Exactly solvable pieces for the spin-1 Heisenberg model on the J₁–J₂ body-centred cubic lattice, J = (1, 1/2)

Spins 1 sit on the infinite J₁–J₂ body-centred cubic lattice. Its 3D cell has one site (A), and A(1,0,0) is A shifted by (1,0,0) cells. Each cell's seven bonds form two symmetry classes:
class 1, J₁ = 1: A–A(1,0,0), A–A(0,1,0), A–A(0,0,1), A–A(1,1,1) (first neighbours, making a connected net)
class 2, J₂ = 1/2: A–A(1,1,0), A–A(1,0,1), A–A(0,1,1) (second neighbours, making separate nets)
H = Σ J Sᵢ·Sⱼ counts each bond once, with ħ = 1. Bound the ground-state energy per site, e.

Decimal bounds are rounded outwards (lower ones down, upper ones up). Gaps and percentages come from the printed numbers.

Let cₖ be the mean of ⟨S·S⟩ over class k. The classes have 4 and 3 bonds per site, so e = 4c₁ + (3/2)c₂. An operator inequality on a small piece, averaged over its symmetry copies, constrains c₁ and c₂ in any state. Minimizing e under such constraints gives a lower bound. A piece's sites are numbered as listed, and a sum of spins shares its letter with its quantum number.

Single bonds allow −2 ≤ c₁, c₂ ≤ 1, so e ≥ −11, with the optimum c = (−2, −2).

Stars.
(a) On the eight-arm star {A, A(1,0,0), A(−1,0,0), A(0,1,0), A(0,−1,0), A(0,0,1), A(0,0,−1), A(1,1,1), A(−1,−1,−1)}, K = S₂+…+S₉ and T = S₁+K give S₁·K = (1/2)T(T+1) − (1/2)K(K+1) − 1, with minimum −9 at (K, T) = (8, 7) (next −8 at (7, 6), then −7 at (6, 5)). Its eight bonds of class 1 give 8c₁ ≥ −9, which the last optimum's −16 violates.
(b) On the 14-arm star {A, A(1,0,0), A(−1,0,0), A(0,1,0), A(0,−1,0), A(0,0,1), A(0,0,−1), A(1,1,0), A(−1,−1,0), A(1,0,1), A(−1,0,−1), A(0,1,1), A(0,−1,−1), A(1,1,1), A(−1,−1,−1)}, K = S₂+…+S₁₅ and T = S₁+K give S₁·K = (1/2)T(T+1) − (1/2)K(K+1) − 1, with minimum −15 at (K, T) = (14, 13) (next −14 at (13, 12), then −13 at (12, 11)). Its eight class-1 and six class-2 bonds give 8c₁ + 6c₂ ≥ −15, which the last optimum's −28 violates.
By (a) and (b), e = (1/4)(8c₁) + (1/4)(8c₁ + 6c₂) ≥ −9/4 − 15/4 = −6, now at c = (−9/8, −1).

Simplices.
(c) On the tetrahedron {A, A(1,0,0), A(0,0,−1), A(0,−1,−1)}, T = S₁+S₂+S₃+S₄ gives S₁·S₂ + S₁·S₃ + S₁·S₄ + S₂·S₃ + S₂·S₄ + S₃·S₄ = (1/2)T(T+1) − 4, with minimum −4 at T = 0 (next −3 at 1, then −1 at 2). Its bonds 1–2, 1–3, 2–4, 3–4 (class 1) and 1–4, 2–3 (class 2) give 4c₁ + 2c₂ ≥ −4, which the last optimum's −13/2 violates.
By (a) and (c), e = (1/8)(8c₁) + (3/4)(4c₁ + 2c₂) ≥ −9/8 − 3 = −33/8, now at c = (−9/8, 1/4).

Complete multipartite pieces gain nothing, as c = (−9/8, 1/4) still satisfies all 7 inequalities kept for these pieces, which aren't listed here.

Pieces with weighted inner bonds.
(d) On the 6-site piece {A, A(1,1,0), A(1,0,0), A(0,1,0), A(0,0,−1), A(1,1,1)}, K = S₁+S₂, L = S₃+S₄, M = S₅+S₆, N = L+M and T = K+N give 6K·N + 3L·M + 10S₁·S₂ = 3T(T+1) − (3/2)N(N+1) − (3/2)M(M+1) − (3/2)L(L+1) + 2K(K+1) − 20, with minimum −38 at (K, L, M, N, T) = (0, 2, 2, 0, 0), (2, 2, 2, 3, 1) and (2, 2, 2, 4, 2) (next −37 at (1, 2, 2, 1, 0) and (1, 2, 2, 2, 1)). Its eight class-1 and five class-2 bonds, counted with their weights, give 48c₁ + 22c₂ ≥ −38, which the last optimum's −97/2 violates.
(e) On the four-triangle windmill {A, A(1,0,0), A(1,1,1), A(−1,0,0), A(−1,−1,−1), A(0,1,0), A(0,0,−1), A(0,−1,0), A(0,0,1)}, K = S₂+S₃, L = S₄+S₅, M = S₆+S₇, N = S₈+S₉, P = K+L+M+N and T = S₁+P give 2S₁·P + S₈·S₉ + S₆·S₇ + S₄·S₅ + S₂·S₃ = T(T+1) − P(P+1) + (1/2)N(N+1) + (1/2)M(M+1) + (1/2)L(L+1) + (1/2)K(K+1) − 10, with minimum −14 at (K, L, M, N, P, T) = (1, 1, 1, 1, 4, 3), (1, 1, 1, 2, 5, 4), (1, 1, 2, 2, 6, 5), (1, 2, 2, 2, 7, 6) and (2, 2, 2, 2, 8, 7) (next −13), up to swapping like groups of sites. Its eight class-1 and four class-2 bonds, counted with their weights, give 16c₁ + 4c₂ ≥ −14, which the last optimum's −17 violates.
By (d) and (e), e = (1/20)(48c₁ + 22c₂) + (1/10)(16c₁ + 4c₂) ≥ −19/10 − 7/5 = −33/10, now at c = (−39/40, 2/5).

Trial states give upper bounds.
Put A up, reversing with each step along the first, second or third axis. Then 4 of 4 and 0 of 3 bonds are antiparallel, so c = (−1, 1) and e ≤ −5/2 = −2.5.
On each antiparallel bond, with i up and j down, now apply exp(−2iθ SˣᵢSʸⱼ), and write s = sin θ, u = cos θ. These gates commute, and a partner of spin S shortens a site's mean spin by u^(2S). Summing 2S over a site's partners gives m = 16. With g = uᵐ⁻¹, a gated bond's ⟨S·S⟩ is multiplied by gᵢgⱼ + s(gᵢ + gⱼ), and any other's by u^(2S) for each partner that its ends don't share:
  c₁ = −u³⁰ − 2su¹⁵
  c₂ = u¹⁶
At s = 0.08, c ≈ (−1.06066, 0.94993) and e ≤ −2.8177.

Each row keeps the pieces above it, except in the last column. Gaps run from the exact fractions above to the −2.8177 of the gated state, relative to its magnitude.
pieces added | inequalities kept for these pieces (the strongest for each left side) | e ≥ | gap | e ≥ from these and single bonds
single bonds | 4 | −11.0000 | 290% | −11.0000
stars | 6 | −6.0000 | 113% | −6.0000
simplices | 1 | −4.1250 | 46% | −4.5000
complete multipartite pieces | 7 | −4.1250 | 46% | −4.4000
pieces with weighted inner bonds | 81 | −3.3000 | 17% | −3.3000
The last column also rests on:
  8c₁ ≥ −10, from equal weights on the complete bipartite graph of 2 + 4 sites {A, A(1,1,0), A(1,0,0), A(0,1,0), A(0,0,−1), A(1,1,1)}
  8c₁ + 5c₂ ≥ −8, from equal weights on the complete multipartite graph of 1 + 1 + 2 + 2 sites {A, A(1,1,0), A(1,0,0), A(0,1,0), A(0,0,−1), A(1,1,1)}
  for simplices, e = (1/2)(−c₂) + (4c₁ + 2c₂) ≥ −1/2 − 4 = −9/2
  for complete multipartite pieces, e = (1/5)(8c₁) + (3/10)(8c₁ + 5c₂) ≥ −2 − 12/5 = −22/5
Of the inequalities kept in all rows together, 88 aren't printed above, as no bound in the table needs them.

So −3.3000 ≤ e ≤ −2.8177. The gated state leaves slack 7.9868 in (d) and 0.8292 in (e). Multiplied by 1/20 and 1/10, that is 83% and 17% of the gap of 0.4823. With e ≤ −2.8177, single bonds and the lettered inequalities force −1.125 ≤ c₁ ≤ −0.311; c₂ ≥ −1.047.

Varying J₂ alone also uses:
  6c₂ ≥ −7, from equal weights on the six-arm star {A, A(1,1,0), A(−1,−1,0), A(1,0,1), A(−1,0,−1), A(0,1,1), A(0,−1,−1)}
  24c₁ + 12c₂ ≥ −20, from weights 4 (1–2), 3 (1–3, 1–4, 1–5, 1–6, 2–3, 2–4, 2–5, 2–6) and 2 (3–5, 3–6, 4–5, 4–6) on the 6-site piece {A, A(1,1,0), A(1,0,0), A(0,1,0), A(0,0,−1), A(1,1,1)}
The bound is then a broken line:
J₂ | optimal c | e ≥
0 to 1/3 | (−9/8, 1) | −9/2 + 3J₂
1/3 to 11/18 | (−39/40, 2/5) | −39/10 + (6/5)J₂
11/18 to 2/3 | (−1/3, −1) | −4/3 − 3J₂
2/3 to 2 | (−1/4, −7/6) | −1 − (7/2)J₂